Building a superpotential for the Debye-screened Cornell potential for bottomonium, one function at a time

In the continuum in three dimensions, H = −0.2∇² + V(r), in GeV and GeV⁻¹, for two quarks of mass 5, with V(r) = −0.5e^(−0.1r)/r + 2(1 − e^(−0.1r)). Bound the lowest level E with ℓ = 0 and with ℓ = 1 by factorizing H. Errors are relative to the binding energy below V(∞) = 2.

Bounds are rounded outwards (lower ones down, upper ones up). Errors come from the printed numbers, unless stated otherwise.

For ℓ = 0 and any φ(r), let A = d/dr − 1/r + φ. On reduced radial functions H = 0.2A†A + L, where L = V + 0.2(φ′ + 2φ/r − φ²), so E ≥ inf L (Barta), as A†A ≥ 0. If the solution of Au = 0 has a finite norm and energy, it gives the upper bound ⟨L⟩. Maximizing inf L is a convex problem. Of 27 candidate terms, each step adds the one that does best and can be rounded and proved in interval arithmetic, with near ties going to the shorter formula. A few of the others, picked by rank, are compared with it, using unrounded and uncertified optima. The tables give each step's bounds, L at a few radii, and the time to round and prove the lower bound. Errors are measured from the middle of the node count's interval.

1. Alone, a constant leaves an error of 2.7%. Using 1/(2 + r) instead would make it 3.0 times as large, and using e^(−0.5r) instead would make it 3.7 times as large. With φ = 1.5, L = 0.6/r + 1.55 − 0.5e^(−0.1r)/r − 2e^(−0.1r) ≥ −0.125, tightest at r ≈ 0.74. Here u = r exp(−1.5r).
2. Adding r/√(4 + r²) removes 92% of the error. That gain would be 97% as large with e^(−0.5r), 76% with r e^(−0.25r²) and under 1% with 1/r. With φ = 1.252 + 0.6r/√(4 + r²), L = 0.5008/r + 1.6864992 − 0.5e^(−0.1r)/r − 2e^(−0.1r) + 0.36/√(4 + r²) − 0.30048r/√(4 + r²) − 0.072r²/(4 + r²) − 0.12r²/(4 + r²)^(3/2) ≥ −0.0734, tightest at r ≈ 1.0. Here u = r exp(−1.252r − 0.6√(4 + r²)).
3. Adding r e^(−0.25r²) removes 89% of the error. That gain would be 77% as large with r/(4 + r²), 31% with e^(−r) and 1.4% with 1/r. With φ = 1.258 + 0.83r/√(4 + r²) − 0.1216r e^(−0.25r²), φ′ = 3.32/(4 + r²)^(3/2) + 0.0608(r² − 2)e^(−0.25r²) and L ≥ −0.06942, tightest at r ≈ 0.45 and 1.4.
4. Adding r e^(−2r) removes 75% of the error. That gain would be 96% as large with 1/(0.5 + r). With φ = 1.25 + 0.848r/√(4 + r²) − 0.1274r e^(−0.25r²) + 0.0271r e^(−2r), φ′ = 3.392/(4 + r²)^(3/2) + 0.0637(r² − 2)e^(−0.25r²) + 0.0271(1 − 2r)e^(−2r) and L ≥ −0.06905, tightest at r ≈ 0.30, 0.90 and 2.0.

A validated node count gives −0.06892946 < E < −0.06892945.
step | lower | error | upper | error | L(0.1) | L(0.45) | L(0.87) | L(1.5) | L(3) | time
1 | −0.125 | 2.7% | −0.0650 | 0.19% | 0.620 | −0.091 | −0.121 | −0.058 | 0.145 | 6 ms
2 | −0.0734 | 0.22% | −0.06866 | 0.013% | −0.0714 | −0.0715 | −0.0731 | −0.0674 | 0.0253 | 40 ms
3 | −0.06942 | 0.024% | −0.0689266 | 0.00014% | −0.0540 | −0.06939 | −0.06925 | −0.06941 | −0.0570 | 80 ms
4 | −0.06905 | 0.0058% | −0.0689276 | 0.000090% | −0.06881 | −0.06902 | −0.06904 | −0.06889 | −0.05973 | 90 ms

Refitting without one term multiplies the final unrounded error by ∞ (a constant), 120 (r/√(4 + r²)), 34 (r e^(−0.25r²)) and 4.2 (r e^(−2r)). At step 3 the dual optimum (uncertified), the lowest-energy distribution that these terms can't rule out, puts probabilities 0.52 and 0.48 at r ≈ 0.436 and 1.50. Its ⟨r⟩ ≈ 0.947 and ⟨V⟩ ≈ −0.531 compare with the true 0.949 and −0.531.

For ℓ = 1, L = V + 0.2(φ′ + 4φ/r − φ²).

1. Alone, a constant leaves an error of 3.2%. Using 1/(5 + r) instead would make it 1.7 times as large, and using e^(−0.2r) instead would make it 1.9 times as large. With φ = 1.2, L = 0.96/r + 1.712 − 0.5e^(−0.1r)/r − 2e^(−0.1r) ≥ 0.341, tightest at r ≈ 1.7. Here u = r² exp(−1.2r).
2. Adding e^(−0.2r) removes 98% of the error. That gain would be 99% as large with r/√(25 + r²). With φ = 2.455 − 1.786e^(−0.2r), L = 1.964/r + 0.794595 − 0.5e^(−0.1r)/r − 2e^(−0.1r) − 1.4288e^(−0.2r)/r + 1.825292e^(−0.2r) − 0.6379592e^(−0.4r) ≥ 0.39198, tightest at r ≈ 1.4 and 3.8. Here u = r² exp(−2.455r − 8.93e^(−0.2r)).
3. Adding r/√(1 + r²) removes 88% of the error. That gain would be 99% as large with r/(4 + r²). With φ = 2.387 − 1.7602e^(−0.2r) + 0.0544r/√(1 + r²), φ′ = 0.35204e^(−0.2r) + 0.0544/(1 + r²)^(3/2) and L ≥ 0.39284, tightest at r ≈ 1.4.

A validated node count gives 0.39296251 < E < 0.39296252.
step | lower | error | upper | error | L(0.5) | L(1.2) | L(1.9) | L(2.7) | L(4) | time
1 | 0.341 | 3.2% | 0.4025 | 0.59% | 0.778 | 0.369 | 0.346 | 0.399 | 0.528 | 5 ms
2 | 0.39198 | 0.061% | 0.3929681 | 0.00035% | 0.4125 | 0.39233 | 0.39237 | 0.39253 | 0.39202 | 30 ms
3 | 0.39284 | 0.0076% | 0.392962601 | 5.4×10⁻⁶% | 0.39359 | 0.39290 | 0.39292 | 0.39291 | 0.39338 | 60 ms

At step 3 the dual optimum (uncertified), the lowest-energy distribution that these terms can't rule out, puts probabilities 0.009, 0.701 and 0.290 at r ≈ 0.239, 1.45 and 3.17. Its ⟨r⟩ ≈ 1.94 and ⟨V⟩ ≈ 0.0864 compare with the true 1.93 and 0.0865.

These factorizations alone put the excitation energy between 0.46176 and 0.46202.